Ground-state bootstrap of a double well coupled to a harmonic mode

On the whole of ℝ², with ħ = 1, H = ½(p_x² + p_y²) + V and
  V = (x² − 2)² + 0.25(y − x/2)².
Bound the ground energy E₀ on both sides.

Bounds, including derived ones, are rounded outwards (lower ones down, upper ones up). Widths, growth factors and percentages come from the printed numbers, and keep two significant digits.

Expanded, V = x⁴ − 3.9375x² − 0.25xy + 0.25y² + 4. The ground state is invariant under (x, y) → (−x, −y). The partial derivatives of V are
  V_x = 4x³ − 7.875x − 0.25y
  V_y = −0.25x + 0.5y
Stationarity, ⟨[H, O]⟩ = 0, gives
  O = xp_x: ⟨p_x²⟩ = 4⟨x⁴⟩ − 7.875⟨x²⟩ − 0.25⟨xy⟩
  O = yp_y: ⟨p_y²⟩ = −0.25⟨xy⟩ + 0.5⟨y²⟩
  O = xp_y − yp_x: −4⟨x³y⟩ − 0.25⟨x²⟩ + 8.375⟨xy⟩ + 0.25⟨y²⟩ = 0
So E₀ = ⟨ε⟩, with ε = 3x⁴ − 7.875x² − 0.5xy + 0.5y² + 4.

Every state has ⟨O†O⟩ ≥ 0, and the ground state also has ⟨O†[H, O]⟩ ≥ 0, as O cannot lower its energy. For O = ∂_x + W, with a polynomial W, these are ⟨P⟩ ≥ 0 and ⟨N⟩ ≥ 0, where
  P = xV_x + W² − W_x, N = ½V_xx − 2WV_x + 0.5|∇W|², and likewise in the other variables.

From below:
  O = ∂_x + 0.3x − 0.2y: P₁ = 4x⁴ − 7.785x² − 0.37xy + 0.04y² − 0.3
  O = ∂_y − 0.2x + 0.6y: P₂ = 0.04x² − 0.49xy + 0.86y² − 0.6
  ε − 0.5P₁ − 0.5P₂ = x⁴ − 4.0025x² − 0.07xy + 0.05y² + 4.45
This equals 0.3 + Σ vᵀGv, where the positive pivots of G's Gaussian elimination show that it is a sum of squares:
  v = (x², 1), G = [1, −2.01625; −2.01625, 4.15], pivots ≈ 1.0, 0.085
  v = (y, x), G = [0.05, −0.035; −0.035, 0.03], pivots ≈ 0.050, 0.0055
Hence E₀ ≥ 0.3.

From below:
  O = ∂_x − 1.8x − 0.05y + 0.92x³: P₃ = 0.8464x⁶ + 0.688x⁴ − 0.092x³y − 7.395x² − 0.07xy + 0.0025y² + 1.8
  O = ∂_x − 0.39x − 0.05y + 0.71x³: N₄ = −5.68x⁶ + 16.57095x⁴ + 0.755x³y − 0.9732x² − 0.9825xy − 0.025y² − 3.8602
  O = ∂_y − 0.48x + 0.71y + 0.06x³: P₅ = 0.0036x⁶ − 0.0576x⁴ + 0.0852x³y + 0.2304x² − 0.9316xy + 1.0041y² − 0.71
  O = ∂_y − 0.22x + 0.71y + 0.03x³: N₆ = 0.01905x⁴ − 0.03x³y − 0.1298x² + 0.575xy − 0.71y² + 0.52625
  ε − 0.84P₃ − 0.13N₄ − 0.55P₅ − 0.17N₆ = 0.025444x⁶ + 0.296298x⁴ − 0.06263x³y − 1.641338x² + 0.101155xy + 0.069595y² + 3.2908635
This equals 1.35 + Σ vᵀGv:
  v = (x², 1), G = [0.392298, −0.867669; −0.867669, 1.9408635], pivots ≈ 0.39, 0.022
  v = (x³, y, x), G = [0.025444, −0.031315, −0.048; −0.031315, 0.069595, 0.0505775; −0.048, 0.0505775, 0.094], pivots ≈ 0.025, 0.031, 0.0011
Hence E₀ ≥ 1.35.

From above:
  O = ∂_x − 2x − 0.24y + 1.3x³: P₇ = 1.69x⁶ − 1.2x⁴ − 0.624x³y − 7.775x² + 0.71xy + 0.0576y² + 2
  O = ∂_x + 1.1x − 0.07y + 0.02x³: N₈ = −0.16x⁶ − 8.4832x⁴ + 0.57x³y + 23.391x² − 0.5525xy − 0.035y² − 3.33005
  O = ∂_y − x + 0.69y + 0.34x³: P₉ = 0.1156x⁶ − 0.68x⁴ + 0.4692x³y + x² − 1.63xy + 0.9761y² − 0.69
  O = ∂_y − 0.07x + 0.7y: N₁₀ = −0.035x² + 0.42xy − 0.7y² + 0.49745
  −ε − 0.001P₇ − 0.34N₈ − 0.005P₉ − 0.98N₁₀ = 0.052132x⁶ − 0.111112x⁴ − 0.195522x³y − 0.040865x² + 0.28369xy + 0.1929619y² − 3.353834
This equals −3.54 + Σ vᵀGv:
  v = (x², 1), G = [0.042888, −0.0804325; −0.0804325, 0.186166], pivots ≈ 0.043, 0.035
  v = (x³, y, x), G = [0.052132, −0.097761, −0.077; −0.097761, 0.1929619, 0.141845; −0.077, 0.141845, 0.12], pivots ≈ 0.052, 0.0096, 0.0056
Hence E₀ ≤ 3.54.

Give weight 1 to x and weight 2 to y and each momentum. Both conditions, for all O up to a total weight, and stationarity, for products of two such O, form a semidefinite program in the moments. Its least and greatest ⟨H⟩ bound E₀, and its duals are checked exactly. The width between the bounds is relative to the zero-point energy, E₀ − min V ≈ 2.17.

constraints | free moments | lower | upper | width | seconds
⟨V⟩ with position moments only | 4 | 0 | none | — | 0.008
weight 2, without ⟨O†[H, O]⟩ ≥ 0 | 4 | 0.44 | none | — | 0.01
weight 2 (6 operators) | 4 | 0.44 | 3.26 | 1.3 | 0.02
weight 3 (10 operators) | 8 | 1.94 | 3.26 | 0.61 | 0.03
weight 4 (20 operators) | 13 | 2.1639 | 2.40 | 0.11 | 0.06
weight 5 (30 operators) | 22 | 2.16948 | 2.203 | 0.015 | 0.1
weight 6 (50 operators) | 29 | 2.17001648 | 2.1700213 | 2.2×10⁻⁶ | 0.5
weight 7 (70 operators) | 45 | 2.17001731 | 2.17001735 | 1.8×10⁻⁸ | 2

Trial states give E₀ ≤ 2.206 (Hartree product) and E₀ ≤ 2.17001735 (44 oscillator states a variable). The bootstrap's upper bound passes the first at weight 5.

With constraints left out at weight 6, each bound's distance from the opposite end of the best interval, [2.17001731, 2.17001735], grows by the factor in brackets:

restriction | lower | upper
⟨O†O⟩ only without momenta | 2.169964 (×61) | 2.1721 (×520)
⟨O†[H, O]⟩ ≥ 0 only to weight 5, stationarity kept | 2.16948 (×620) | 2.203 (×8300)
⟨O†O⟩ only to weight 5 | 2.169980 (×43) | 2.17087 (×210)
no O of weight 6 acts on x | 2.16961 (×470) | 2.203 (×8300)
no O of weight 6 acts on y | 2.16991 (×120) | 2.1798 (×2500)

The same constraints bound other means. The further columns are uncertified.

mean of | certified at weight 6 | a loose optimum at weight 2, without ⟨O†[H, O]⟩ ≥ 0 | Hartree product state
x² | [1.63589, 1.63591] | 2.01 | 1.68
y² | [1.03677, 1.03679] | 1.04 | 1.06
xy | [0.69752, 0.69754] | 0.76 | 0.71
x⁴ | [3.62768, 3.62771] | 4.05 | 3.75
p_x² | [1.45369, 1.45373] | 0.17 | 1.60

The variance of y is at least 1.036, so the dipole sum rule makes its polarizability at least 4 × 1.036² ≥ 4.293. A Gaussian with variances 0.14 and 0.71, centred at (1.3, 0.63), gives E₀ ≤ 2.2698, above the best upper bound by 4.6% of the zero-point energy. The harmonic approximation min V + ½Σω, with min V ≈ 0 and ω ≈ 0.70, 4.02, gives 2.36, which is provably too high.